The mixture A₃B₂C in a one-dimensional trap, with Gaussian forces

Three bosons A of mass 1, two bosons B of mass 6 and one particle C of mass 6 move in ℝ, each with p²/2m + ½mx² (ħ = ω = 1). A pair at distance r has V = 0 for AA, V = −exp(−r²/4) for AB, V = −2 exp(−r²/4) for AC, V = −2 exp(−r²/4) for BB and V = exp(−r²/4) for BC. E is the ground-state energy.

Bounds, including those on the pairs' levels, are rounded outwards (lower ones down, upper ones up). The gap and percentages come from the printed numbers.

The total mass is 3 + 12 + 6 = 21. Post's identity makes H − 1/2 a sum of pair terms ½wp² + ½kr² + V, with k = mm′/21 and w = (m + m′)²/(21mm′). Bazley's projection certifies their levels.
pair | number | k | w | √(wk) | first order | level ≥
AA | 3 | 1/21 | 4/21 | 0.09524 | 0.0476 + 0 | 0.0476
AB | 6 | 2/7 | 7/18 | 0.3333 | 0.1667 − 0.8799 | −0.7347
AC | 3 | 2/7 | 7/18 | 0.3333 | 0.1667 − 1.7598 | −1.6603
BB | 1 | 12/7 | 4/21 | 0.5714 | 0.2857 − 1.9215 | −1.6437
BC | 2 | 12/7 | 4/21 | 0.5714 | 0.2857 + 0.9608 | 1.2437
So E ≥ 0.5 + 3 × 0.0476 − 6 × 0.7347 − 3 × 1.6603 − 1.6437 + 2 × 1.2437 = −7.9026.

The internal kinetic energy of A₃ and B₂ can be reshared, since any normalized mix of pᵢ − P/N, pⱼ − P′/N′ and two species' relative momentum is conjugate to r, with P and P′ their total momenta. A share s from N bosons of total mass M gives like pairs w = 4s/M, and n unlike pairs √w = Σ√(s(N − 1)²/Mn) + √((M + M′)²/21MM′n). A gives 0.056 (was 1/7) to AA, 0.524 (was 4/7) to AB and 0.42 (was 2/7) to AC; B gives 0.236 (was 1/7) to AB, 0.614 (was 4/7) to BB and 0.15 (was 2/7) to BC (0.48 s to optimize).
pair | w, rounded down | √(wk) | first order | level ≥
AA | 0.056 × 4/3 ≥ 0.074666 | 0.05963 | 0.0298 + 0 | 0.0298
AB | [√(0.524 × 2/9) + √(0.236 × 1/72) + √(25/504)]² ≥ 0.38590 | 0.3320 | 0.1660 − 0.8803 | −0.7356
AC | [√(0.42 × 4/9) + √(1/14)]² ≥ 0.48903 | 0.3738 | 0.1869 − 1.7361 | −1.6209
BB | 0.614 × 1/3 ≥ 0.20466 | 0.5923 | 0.2962 − 1.9188 | −1.6308
BC | [√(0.15 × 1/24) + √(3/28)]² ≥ 0.16514 | 0.53207 | 0.2660 + 0.9633 | 1.2267
Now E ≥ 0.5 + 3 × 0.0298 − 6 × 0.7356 − 3 × 1.6209 − 1.6308 + 2 × 1.2267 = −7.8643.

From above take exp(−½Σar²), with a = 0.054 for AA, 0.43 for AB, 0.57 for AC, 2.1 for BB and 1.6 for BC. A pair has ⟨r²⟩ = (1/2)R and ⟨exp(−r²/4)⟩ = (1 + R/4)^(−1/2), where R is its resistance in a network of conductances a. Modes within A have stiffness 3 × 0.054 + 2 × 0.43 + 1 × 0.57 = 1.592 and within B have stiffness 3 × 0.43 + 2 × 2.1 + 1 × 1.6 = 7.09. Energies are rounded up.
pair | R | (1/4)a(1/m + 1/m′) | (1/4)kR | ⟨V⟩ | all such pairs
AA | 2/1.592 ≈ 1.256 | 0.02700 | 0.01496 | 0 | 0.12588
AB | (2/3)/1.592 + (1/2)/7.09 + 1/3.69446 ≈ 0.75996 | 0.12542 | 0.05429 | −0.91670 | −4.42194
AC | (2/3)/1.592 + 1/3.138 ≈ 0.7374 | 0.16625 | 0.05268 | −1.83776 | −4.85649
BB | 2/7.09 ≈ 0.28209 | 0.17500 | 0.12090 | −1.93300 | −1.63710
BC | (1/2)/7.09 + 1/4.2284 ≈ 0.30702 | 0.13334 | 0.13158 | 0.96370 | 2.45724
With the centre of mass, E ≤ −7.8324.

So −7.8643 ≤ E ≤ −7.8324. The gap 0.0319 is 0.21% of the trial state's Σ|⟨V⟩| = 14.9, and resharing closed 55% of Post's. Gaussians of the unrounded widths overshoot the reshared levels by totals of 0.0001 for AA, 0.0008 for AB, 0.0048 for AC, 0.0001 for BB and 0.0061 for BC, leaving 0.0200 for the trial state's extra kinetic energy and rounding. Attraction wins, as E is below the free 3. Without the trap this state has internal energy −9.245 or less, so some of the atoms bind by themselves.

Changing only AB gives:
V for AB | A's share to AB | Post | reshared | upper
exp(−r²/4) | 0.08 | 2.463 | 2.687 | 2.940
−0.5 exp(−r²/4) | 0.439 | −5.172 | −5.126 | −5.092
−2 exp(−r²/4) | 0.637 | −13.457 | −13.404 | −13.366